The best order of 8 unequal ions in a linear harmonic trap

8 classical particles move on the x axis: 7 of kind A (charge q = 1, trap energy 0.5x²) and 1 of kind B (charge q = 3, trap energy 1.5x² − 1.5x). A pair at distance r adds qq′/r. Find the order in the ground state, and enclose its energy E₀.

Bounds, including the cost of other orders, are rounded outwards (lower ones down, upper ones up), and the closest rival's energy down and its slack up. Percentages come from the printed bounds.

In a fixed order each pair energy is convex in x′ − x, so it lies above its tangent at trial positions, a constant force qq′/r². The particles then decouple. With G the net force on one from the others and the linear term, minimizing kx²/2 − Gx, where k = q, gives E ≥ E_trial − Σ (kx − G)²/(2k) for that whole order. Take AAAAAAAB at −2.75, −1.97, −1.3, −0.68, −0.09, 0.51, 1.15, 2.21. For each later particle, a row gives the distance, the pair energy and the force on that particle.
A₁ | 0.78, 1.282, 1.644 | 1.45, 0.69, 0.476 | 2.07, 0.483, 0.233 | 2.66, 0.376, 0.141 | 3.26, 0.307, 0.094 | 3.9, 0.256, 0.066 | 4.96, 0.605, 0.122
A₂ | 0.67, 1.493, 2.228 | 1.29, 0.775, 0.601 | 1.88, 0.532, 0.283 | 2.48, 0.403, 0.163 | 3.12, 0.321, 0.103 | 4.18, 0.718, 0.172
A₃ | 0.62, 1.613, 2.601 | 1.21, 0.826, 0.683 | 1.81, 0.552, 0.305 | 2.45, 0.408, 0.167 | 3.51, 0.855, 0.244
A₄ | 0.59, 1.695, 2.873 | 1.19, 0.84, 0.706 | 1.83, 0.546, 0.299 | 2.89, 1.038, 0.359
A₅ | 0.6, 1.667, 2.778 | 1.24, 0.806, 0.65 | 2.3, 1.304, 0.567
A₆ | 0.64, 1.563, 2.441 | 1.7, 1.765, 1.038
A₇ | 1.06, 2.83, 2.67
particle | G | kx | slack
A₁ | −2.776 | −2.75 | 0.00034
A₂ | −1.906 | −1.97 | 0.0020
A₃ | −1.296 | −1.3 | 8.0×10⁻⁶
A₄ | −0.802 | −0.68 | 0.0074
A₅ | −0.015 | −0.09 | 0.0028
A₆ | 0.567 | 0.51 | 0.0016
A₇ | 1.056 | 1.15 | 0.0044
B₈ | 6.672 | 6.63 | 0.00029
The rows' pair energies sum to 3.999 + 4.242 + 4.254 + 4.119 + 3.777 + 3.328 + 2.83, and the trap adds 11.604. The minimum for AAAAAAAB is therefore in [38.134, 38.154].

trial for AAAAAAAB | lower | upper | gap/E₀
equal spacing 0.7 from −2.85, matched to the equilibrium | 23 | 40 | 45%
equilibrium rounded to 0.1 | 37.84 | 38.18 | 0.89%
equilibrium rounded to 0.01 | 38.134 | 38.154 | 0.052%
equilibrium rounded to 0.001 | 38.15251 | 38.15275 | 0.00063%

The closest rival, AAAAAABA, taken at −2.73, −1.94, −1.27, −0.65, −0.04, 0.59, 1.59, 2.76, has the unbalanced forces 0.005, −0.006, −0.013, 0.062, 0.027, −0.096, 0.034, −0.003, so it can't go below its energy less its slack, 38.398 − 0.008 = 38.39. Certifying all 8 orders at their equilibria, in interval arithmetic, took 0.01 s.
rank | order | spacings | E, at least
1 | AAAAAAAB | 0.79, 0.67, 0.62, 0.60, 0.60, 0.63, 1.07 | 38.15274
2 | AAAAAABA | 0.79, 0.67, 0.62, 0.61, 0.62, 1.01, 1.17 | 38.398
3 | AAAAABAA | 0.79, 0.68, 0.63, 0.63, 0.98, 1.00, 0.80 | 38.869
4 | AAAABAAA | 0.80, 0.69, 0.66, 0.98, 0.93, 0.68, 0.78 | 39.51
5 | AAABAAAA | 0.81, 0.71, 1.02, 0.89, 0.62, 0.66, 0.78 | 40.32
6 | AABAAAAA | 0.84, 1.10, 0.88, 0.59, 0.60, 0.65, 0.77 | 41.30
7 | ABAAAAAA | 1.27, 0.89, 0.58, 0.58, 0.60, 0.65, 0.77 | 42.52
8 | BAAAAAAA | 0.91, 0.58, 0.56, 0.57, 0.59, 0.65, 0.77 | 44.06
The first equilibrium's energy is at most 38.15275. So 38.15274 ≤ E₀ ≤ 38.15275, and the ground state is AAAAAAAB. Any other order costs at least 0.24 more, about 0.63% of E₀.